Ground-state bootstrap of two coupled Kerr oscillators with one- and three-photon driving

Bosonic modes a and b have, with no cut-off on the number of quanta,
  H = a†²a² + 2a†a − 0.25(a† + a) + 0.5b†²b² − b†b − 0.25(b†³ + b³) − 0.5(a†b†a + a†ab) − 0.5(a†²b + b†a²).
Bound its lowest eigenvalue E₀ on both sides.

Bounds, including derived ones, are rounded outwards (lower ones down, upper ones up). Widths and growth factors come from the printed numbers.

Means are taken in a ground state, averaged over complex conjugation, so they are real. The equations of motion are
  [a, H] = 2a†a² − a†b − 0.5b†a − 0.5ab + 2a − 0.25
  [b, H] = b†b² − 0.5a†a − 0.5a² − 0.75b†² − b
Stationarity, ⟨[O, H]⟩ = 0, gives
  O = a: 2⟨a†a²⟩ − 0.5⟨ab⟩ − 1.5⟨b†a⟩ + 2⟨a⟩ − 0.25 = 0
  O = b: ⟨b†b²⟩ − 0.5⟨a²⟩ − 0.5⟨a†a⟩ − 0.75⟨b²⟩ − ⟨b⟩ = 0
  O = a²: 4⟨a†a³⟩ − ⟨a²b⟩ − ⟨b†a²⟩ − 2⟨a†ab⟩ + 6⟨a²⟩ − 0.5⟨a⟩ − ⟨b⟩ = 0
  O = a†b: −2⟨a†b†a²⟩ + ⟨b†²ab⟩ − ⟨a†a²⟩ − 0.75⟨ab²⟩ + 1.5⟨b†ab⟩ + 0.5⟨b†²a⟩ − 3⟨b†a⟩ + 0.25⟨b⟩ = 0
  O = ab: 2⟨a†a²b⟩ + ⟨b†ab²⟩ − 0.5⟨a³⟩ − 0.5⟨a†a²⟩ − 0.5⟨ab²⟩ − 0.5⟨b†ab⟩ − 1.75⟨b†²a⟩ + ⟨ab⟩ − 0.5⟨a⟩ − 0.25⟨b⟩ = 0
No operator lowers the ground energy, so ⟨O†[H, O]⟩ ≥ 0:
  O = a: −2⟨a†²a²⟩ + ⟨b†a²⟩ + ⟨a†ab⟩ − 2⟨a†a⟩ + 0.25⟨a⟩ ≥ 0
  O = a†: 2⟨a†²a²⟩ − ⟨b†a²⟩ − ⟨a†ab⟩ + 6⟨a†a⟩ − 0.25⟨a⟩ − ⟨b⟩ + 2 ≥ 0
  O = b: −⟨b†²b²⟩ + 0.5⟨b†a²⟩ + 0.5⟨a†ab⟩ + 0.75⟨b³⟩ + ⟨b†b⟩ ≥ 0
  O = b†: ⟨b†²b²⟩ − 0.5⟨b†a²⟩ − 0.5⟨a†ab⟩ − 0.75⟨b³⟩ + ⟨b†b⟩ − 1 ≥ 0
  O = a†a: 2⟨b†a²⟩ + 0.25⟨a⟩ ≥ 0
  O = a†b: 2⟨a†²b†a²b⟩ − ⟨a†b†²ab²⟩ + 0.5⟨a†b†a³⟩ + 0.5⟨a†²a²b⟩ − ⟨b†²a²b⟩ + 0.75⟨a†ab³⟩ − ⟨a†b†ab²⟩ + 7⟨a†b†ab⟩ − ⟨b†²b²⟩ + 0.5⟨b†a²⟩ + ⟨a†ab⟩ − 0.25⟨b†ab⟩ + 0.75⟨b³⟩ − ⟨b†b²⟩ + 3⟨b†b⟩ ≥ 0

By themselves, squares O†O with O above degree 2 add nothing, since their leading terms can't cancel. They count in the rows that impose both ⟨O†O⟩ ≥ 0 and ⟨O†[H, O]⟩ ≥ 0. The table has the least and greatest ⟨H⟩ that the constraints allow, for all O up to a degree, from exactly checked semidefinite duals. The width between them is relative to 0.114, the best upper bound's gain over the best coherent state, whose energy is about −2.110.

constraints | free moments | lower | upper | width | seconds
squares only | 37 | −2.9032 | none | — | 0.06
both, degree 2 | 59 | −2.9032 | −0.4359 | 22 | 0.2
both, degree 3 | 133 | −2.2667 | −0.8815 | 12 | 2
both, degree 4 | 245 | −2.223770 | −1.8411 | 3.4 | 32

A trial state with 30 oscillator states a mode gives E₀ ≤ −2.223723. With constraints left out at degree 3, each bound's distance from the opposite end of the best interval, [−2.223770, −2.223723], grows by the factor in brackets:

restriction | lower | upper
O above degree 2 only annihilates | −2.6225 (×9.3) | −0.4671 (×1.3)
O above degree 2 has at most one creation operator | −2.5548 (×7.7) | −0.5057 (×1.3)
no O above degree 2 mixes modes | −2.3454 (×2.8) | −0.7559 (×1.1)
⟨O†[H, O]⟩ ≥ 0 only to degree 2, stationarity kept | −2.3046 (×1.9) | −0.5288 (×1.3)
⟨O†O⟩ only to degree 2 | −2.9032 (×16) | −0.7566 (×1.1)

With ⟨H⟩ at most the trial state's energy, the constraints bound other means, beside uncertified values.

mean of | certified at degree 3 | an optimum with squares only
a†a | [0.32, 0.73] | 0.32
b†b | [2.26, 2.78] | 3.02
a†²a² | [0.27, 0.62] | 0.32
a† + a | [0.83, 1.69] | 0.73
a†² + a² | [0.65, 1.55] | 0.58
a†b + b†a | [1.1, 2.8] | 1.00
a†b† + ab | [1.1, 2.9] | 0.90
a†b†ab | [0.8, 2.2] | 1.02

The best coherent state, rounded to a = 0.9 and b = 1.6, gives E₀ ≤ −2.097. The ratio ⟨a†²a²⟩/⟨a†a⟩² is in [0.5, 6.1], which doesn't decide between bunching and antibunching.